One electron on the bare nuclei of C₄H₆O (SMILES C=C(C)C=O)

The 11 nuclei of C₄H₆O are fixed by this idealized Z-matrix, in bohr and degrees:
C1
C2 C1 2.55
C3 C2 2.8 C1 124
C4 C2 2.8 C1 118 C3 180
O5 C4 2.3 C2 123 C1 180
H6 C1 2.05 C2 123 C3 180
H7 C1 2.05 C2 121 C3 0
H8 C3 2.05 C2 112 C1 0
H9 C3 2.05 C2 111 C1 −120
H10 C3 2.05 C2 111 C1 120
H11 C4 2.1 C2 116 C1 0
One nonrelativistic electron in ℝ³ has H = −½Δ − Σ Zᵢ/rᵢ in atomic units. We enclose the deepest levels of this ion, C₄H₆O³⁷⁺.

Bounds are rounded outwards (lower ones down, upper ones up). Percentages come from the printed numbers.

Near a nucleus Z, the other 10 attract by Φ + U₁ + U₂ + …, where the multipole Uₗ has the angular mean square (Mₗrˡ)²/(2l+1), so M₁ is the field. Its 1s level should be near e = −Z²/2 − Φ. Distances are shown rounded, but all sums use them unrounded.
C1: Φ = 6/2.55 + 6/4.73 + 6/4.59 + 8/6.71 + 2×1/2.05 + 1/4.998 + 2×1/6.07 + 1/4.93 ≈ 7.831, so e ≈ −25.831. The fields, 0.92 from C2, 0.29 from C4, 0.27 from C3, 0.24 from H6 and 6 more, combine to M₁ = 1.40; M₂ = 0.479 and M₃ = 0.210.
C2: Φ = 6/2.55 + 2×6/2.8 + 8/4.49 + 1/4.05 + 1/4.01 + 1/4.04 + 2×1/4.02 + 1/4.17 ≈ 9.902, so e ≈ −27.902. The fields, 0.92 from C1, 0.77 from C3, 0.77 from C4, 0.40 from O5 and 6 more, combine to M₁ = 0.259; M₂ = 0.548 and M₃ = 0.276.
C3: Φ = 6/4.73 + 6/2.8 + 6/4.80 + 8/5.39 + 1/6.61 + 1/5.20 + 3×1/2.05 + 1/6.66 ≈ 8.103, so e ≈ −26.103. The fields, 0.77 from C2, 0.27 from O5, 0.27 from C1, 0.26 from C4 and 6 more, combine to M₁ = 1.21; M₂ = 0.255 and M₃ = 0.204.
C4: Φ = 6/4.59 + 6/2.8 + 6/4.80 + 8/2.3 + 1/5.04 + 1/6.49 + 1/6.55 + 2×1/5.34 + 1/2.1 ≈ 9.535, so e ≈ −27.535. The fields, 1.5 from O5, 0.77 from C2, 0.29 from C1, 0.26 from C3 and 6 more, combine to M₁ = 1.16; M₂ = 0.740 and M₃ = 0.362.
O5: Φ = 6/6.71 + 6/4.49 + 6/5.39 + 6/2.3 + 1/7.33 + 1/8.46 + 1/7.41 + 2×1/5.40 + 1/3.83 ≈ 6.973, so e ≈ −38.973. The fields, 1.1 from C4, 0.30 from C2, 0.21 from C3, 0.13 from C1 and 6 more, combine to M₁ = 1.78; M₂ = 0.561 and M₃ = 0.220.

Cutting space into disjoint balls and their exterior, with Neumann conditions, lowers every level. For a nucleus alone in a ball of radius d, the slopes of hydrogen's regular s and p solutions at Zd give floors, in units of Z²: O (d = 1) has its first two levels above −0.501×64 and −0.159×64; C (d = 0.9) has its first two levels above −0.504×36 and −0.183×36; H (d = 0.6) has no level under −2.557. In C2's ball the others attract by at most Σ Z/(distance − 0.9) ≈ 6/1.65 + 2×6/1.9 + 8/3.59 + 1/3.15 + 1/3.11 + 1/3.14 + 2×1/3.12 + 1/3.27, which rounds up to 14.1. The exterior's potential is harmonic, so it is lowest on some ball's surface. For each ball, here are that attraction, the floors under its first two levels, and the floor under the potential on its surface.
ball | others | first | second | surface
C1 | 10.9 | −29.1 | −17.5 | −17.6
C2 | 14.1 | −32.3 | −20.7 | −20.8
C3 | 11.3 | −29.5 | −17.9 | −18.0
C4 | 14.0 | −32.2 | −20.6 | −20.7
O5 | 10.1 | −42.2 | −20.3 | −18.1
H11 (the worst H) | 11.4 | −14.0 | – | −13.1
So at most 5 levels lie under ρ = −20.8, set by C2's surface, and the ground energy is at least −42.2, against −722 for the united atom.

With that count, Temple's lower bound lies about σ²/(−20.8 − e) under the energy of a trial function with variance σ². A plain 1s has σ² ≈ M₁²/Z² + 9M₂²/2Z⁴ + 45M₃²/Z⁶. The factor 1 + Σ Uₗ(1/(lZ²) + r/((l+1)Z)), over l ≤ L, cancels those multipoles and gains about 9M₁²/4Z⁴ + 15M₂²/2Z⁶ + 525M₃²/8Z⁸.
C1: σ² ≈ 1.40²/36 + 0.479²/288 + 0.210²/1037 ≈ 0.055, and with every remainder bounded it is at most 0.056, costing 0.056/5.03 = 0.011. Polarizing gains 0.0034 + 3.7×10⁻⁵ + 1.7×10⁻⁶, and leaves σ² ≤ 0.0014, 0.00020, 0.00013 for L = 1, 2, 3.
C2: σ² ≈ 0.259²/36 + 0.548²/288 + 0.276²/1037 ≈ 0.0030, and with every remainder bounded it is at most 0.0031, costing 0.0031/7.10 = 0.00044. Polarizing gains 0.00012 + 4.8×10⁻⁵ + 3.0×10⁻⁶, and leaves σ² ≤ 0.0012, 8.8×10⁻⁵, 5.4×10⁻⁶ for L = 1, 2, 3.
C3: σ² ≈ 1.21²/36 + 0.255²/288 + 0.204²/1037 ≈ 0.041, and with every remainder bounded it is at most 0.042, costing 0.042/5.30 = 0.0079. Polarizing gains 0.0025 + 1.0×10⁻⁵ + 1.6×10⁻⁶, and leaves σ² ≤ 0.00051, 0.00013, 7.5×10⁻⁵ for L = 1, 2, 3.
C4: σ² ≈ 1.16²/36 + 0.740²/288 + 0.362²/1037 ≈ 0.039, and with every remainder bounded it is at most 0.040, costing 0.040/6.74 = 0.0059. Polarizing gains 0.0023 + 8.8×10⁻⁵ + 5.1×10⁻⁶, and leaves σ² ≤ 0.0023, 0.00028, 9.0×10⁻⁵ for L = 1, 2, 3.
O5: σ² ≈ 1.78²/64 + 0.561²/910 + 0.220²/5825 ≈ 0.050, and with every remainder bounded it is at most 0.050, costing 0.050/18.2 = 0.0027. Polarizing gains 0.0017 + 9.0×10⁻⁶ + 1.9×10⁻⁷, and leaves σ² ≤ 0.00050, 3.7×10⁻⁵, 2.6×10⁻⁵ for L = 1, 2, 3.

Lehmann's method treats the 5 functions together: if (H−λ)(H−ρ) is negative on the span of m of them, m levels lie between λ and ρ. Terms between sites are bounded by Cauchy–Schwarz. This and Ritz's upper bounds take 0.6 s of interval arithmetic. The table has each level's enclosure without polarization, its widths before rounding as L grows, and the best enclosure.
level | near | L=0 | widths at L=1, 2, 3 | best | width/Φ
1 | O5 | [−38.9756, −38.9727] | 3×10⁻⁵, 2×10⁻⁶, 1×10⁻⁶ | [−38.974526, −38.974524] | 3×10⁻⁵%
2 | C2 | [−27.90237, −27.90193] | 0.0002, 1×10⁻⁵, 1×10⁻⁶ | [−27.902102, −27.902100] | 2×10⁻⁵%
3 | C4 | [−27.5405, −27.5345] | 0.0003, 4×10⁻⁵, 1×10⁻⁵ | [−27.53702, −27.53699] | 0.0003%
4 | C3 | [−26.1105, −26.1026] | 0.0001, 2×10⁻⁵, 1×10⁻⁵ | [−26.10519, −26.10516] | 0.0004%
5 | C1 | [−25.843, −25.830] | 0.0003, 4×10⁻⁵, 2×10⁻⁵ | [−25.83439, −25.83436] | 0.0004%

The C levels spread over at least 2.06, from C2 up to C1. To more digits C1's e is in [−25.8308798, −25.8308797], so level 5 lies between 0.00348 and 0.00352 below it. The balls' −42.2 was 8.3% too low.